Bounds on the magnetization of the t–J–V model on the chain of linked triangles at n = 1/2

Spin-½ electrons move on an infinite one-dimensional lattice with sites A, B and C in each cell, and the operators c are projected so that no site is doubly occupied. Each cell's bonds, with the far end's cell offset in brackets, are of three types:
  α (in triangles): A–B, B–C
  β (in triangles): A–C
  γ (links): C–A(1)
Coordination numbers are 3 for A and C, and 2 for B.

  H = Σ_bonds [−t T_ij + V n_i n_j + J(S_i·S_j − (1/4) n_i n_j)],

with T_ij = Σ_σ (c†_iσ c_jσ + h.c.), n_i = n_i↑ + n_i↓ and S_i the spin at i. Here t = 1, V = 0.5 and J = 1. There are n = 1/2 electrons per site, or 3/2 per cell. Let m be twice the total Sᶻ per site, and e(m) the lowest energy per site at that m. How large can m be in a ground state, with and without a field term −b m?

Bounds are rounded outwards (lower ones down, upper ones up), the lines' intercepts down and trial values Φ up. Percentages come from the printed numbers, and the percentage of saturation is rounded up.

Lower bounds come from Anderson's argument. In a symmetry-averaged state equivalent terms have equal means, so one cell of H − μ Σ n_i − 2bSᶻ has the same mean as any cluster operator h with the same total coefficient for each type of term. That mean is at least the lowest level of h over all particle numbers. The equivalent sites are A ~ C. The coefficients are optimized on the sites C0 A1 B1 C1 A2, and then on A0 B0 C0 A1 B1 C1 A2 B2 C2, there with T_ij and S_i·S_j allowed on further pairs, in 6 s a point. Sites are named by position, so B1 is site B of cell 1. Upper bounds are from matrix-product states of bond dimension up to 56. The gap between the two is given relative to the energy 0.9328 that the lowest trial state gains over uncorrelated sites, filled at random. These have energy 0.0833.

At m = 1/18, with sites numbered from 1 as listed, the coefficients on five sites, at μ = −0.19 and b = 0.16, round to
  h = −2(T_23 + T_34)/2 − T_24 − (T_12 + T_45)/2 + 2(S_2·S_3 + S_3·S_4)/2 + S_2·S_4 + (S_1·S_2 + S_4·S_5)/2 + 0.5(n_2 n_3 + n_3 n_4)/2 + 0.25 n_2 n_4 + 0.25(n_1 n_2 + n_4 n_5)/2 − 0.15(n_1 + n_5)/2 + 0.53(n_2 + n_4)/2 + 0.19 n_3 − 0.07(Sᶻ_1 + Sᶻ_5)/2 − 0.57(Sᶻ_2 + Sᶻ_4)/2 − 0.32 Sᶻ_3.
With 0, 1, 2, … electrons the lowest levels are about 0.00, −2.00, −2.504, −2.509, −2.14, 0.24. The proved minimum gives e ≥ [−2.5086 − 0.19 × 1.5 + 0.16 × 1/6]/3 ≥ −0.9224. A separate certificate, not shown, has less rounded coefficients, and its own minimum over all particle numbers gives −0.9216.

At m = 7/18, the coefficients on five sites, at μ = 0.24 and b = 0.85, round to
  h = −2(T_23 + T_34)/2 − T_24 − (T_12 + T_45)/2 + 2(S_2·S_3 + S_3·S_4)/2 + S_2·S_4 + (S_1·S_2 + S_4·S_5)/2 + 0.5(n_2 n_3 + n_3 n_4)/2 + 0.25 n_2 n_4 + 0.25(n_1 n_2 + n_4 n_5)/2 + 0.18(n_1 + n_5)/2 − 0.66(n_2 + n_4)/2 − 0.24 n_3 − 0.32(Sᶻ_1 + Sᶻ_5)/2 − 3.08(Sᶻ_2 + Sᶻ_4)/2 − 1.7 Sᶻ_3.
The levels are about 0.00, −3.15, −3.450, −3.445, −3.13, −1.80. The proved minimum gives e ≥ [−3.4501 + 0.24 × 1.5 + 0.85 × 7/6]/3 ≥ −0.6995. A separate certificate with less rounded coefficients gives −0.6974.

The table's other lower bounds, including all those on 9 sites, come from separate certificates that are not shown. Unless stated otherwise, what follows uses the better lower bound in each row. Full polarization is m = 1/2. Each certificate holds at every m, as a line of slope b below e(m).
m | lower bound, 5 sites | lower bound, 9 sites | upper bound | gap | the better bound's line
0 | −0.9258 | −0.8643 | −0.8495 | 1.6% | −0.8643
1/18 | −0.9216 | −0.8631 | −0.8476 | 1.7% | −0.8675 + 0.079m
1/6 | −0.8755 | −0.8446 | −0.8352 | 1.0% | −0.8833 + 0.232m
5/18 | −0.7908 | −0.7578 | −0.7444 | 1.4% | −0.9956 + 0.856m
1/3 | −0.7447 | −0.7100 | −0.6979 | 1.3% | −0.9994 + 0.868m
7/18 | −0.6974 | −0.6610 | −0.6506 | 1.1% | −1.0075 + 0.891m
1/2 | −0.6016 | −0.5609 | −0.5541 | 0.73% | –
At full polarization any large enough b will do, so no line is listed.

Without a field, no line may lie above a trial energy at the ground state's m. Here the state with m = 0 reaches −0.8495, so m ≤ (−0.8495 + 0.8833)/0.232 ≤ 0.15. That is 30% of saturation at most. By convexity and spin reversal e(0) is the minimum, so full polarization costs at least −0.5609 + 0.8495 = 0.2886 and at most −0.5541 + 0.8643 = 0.3102 per site. To beat the state with m = 5/18, saturation needs b ≥ (−0.5609 + 0.7444)/(2/9) ≥ 0.825.

In a field, m minimizes e − bm. A line a + sm and a trial value Φ of e − bm then require a + (s − b)m ≤ Φ.
  At b = 0.2 the state with m = 1/6 reaches −0.8685, so m ≥ (−0.8685 + 0.8643)/(0 − 0.2) ≥ 0.02 and m ≤ (−0.8685 + 0.9956)/(0.856 − 0.2) ≤ 0.20.
  At b = 0.4 the state with m = 1/6 reaches −0.9018, so m ≥ (−0.9018 + 0.8833)/(0.232 − 0.4) ≥ 0.11 and m ≤ (−0.9018 + 0.9956)/(0.856 − 0.4) ≤ 0.21.
  At b = 0.5 the state with m = 1/6 reaches −0.9185, so m ≥ (−0.9185 + 0.8833)/(0.232 − 0.5) ≥ 0.13 and m ≤ (−0.9185 + 0.9956)/(0.856 − 0.5) ≤ 0.22.
  At b = 0.7 the state with m = 1/6 reaches −0.9518, so m ≥ (−0.9518 + 0.8833)/(0.232 − 0.7) ≥ 0.14 and m ≤ (−0.9518 + 0.9956)/(0.856 − 0.7) ≤ 0.29.

Convexity also brackets the field that holds a given m between chords (lower limits under 0.01 are left out):
  m = 1/18: b ≤ (−0.8352 + 0.8631)/(1/9) ≤ 0.26
  m = 1/6: b ≥ (−0.8446 + 0.8495)/(1/6) ≥ 0.02 and b ≤ (−0.5541 + 0.8446)/(1/3) ≤ 0.88
  m = 5/18: b ≥ (−0.7578 + 0.8352)/(1/9) ≥ 0.69 and b ≤ (−0.5541 + 0.7578)/(2/9) ≤ 0.92
  m = 1/3: b ≥ (−0.7100 + 0.8352)/(1/6) ≥ 0.75 and b ≤ (−0.5541 + 0.7100)/(1/6) ≤ 0.94
  m = 7/18: b ≥ (−0.6610 + 0.8352)/(2/9) ≥ 0.78 and b ≤ (−0.5541 + 0.6610)/(1/9) ≤ 0.97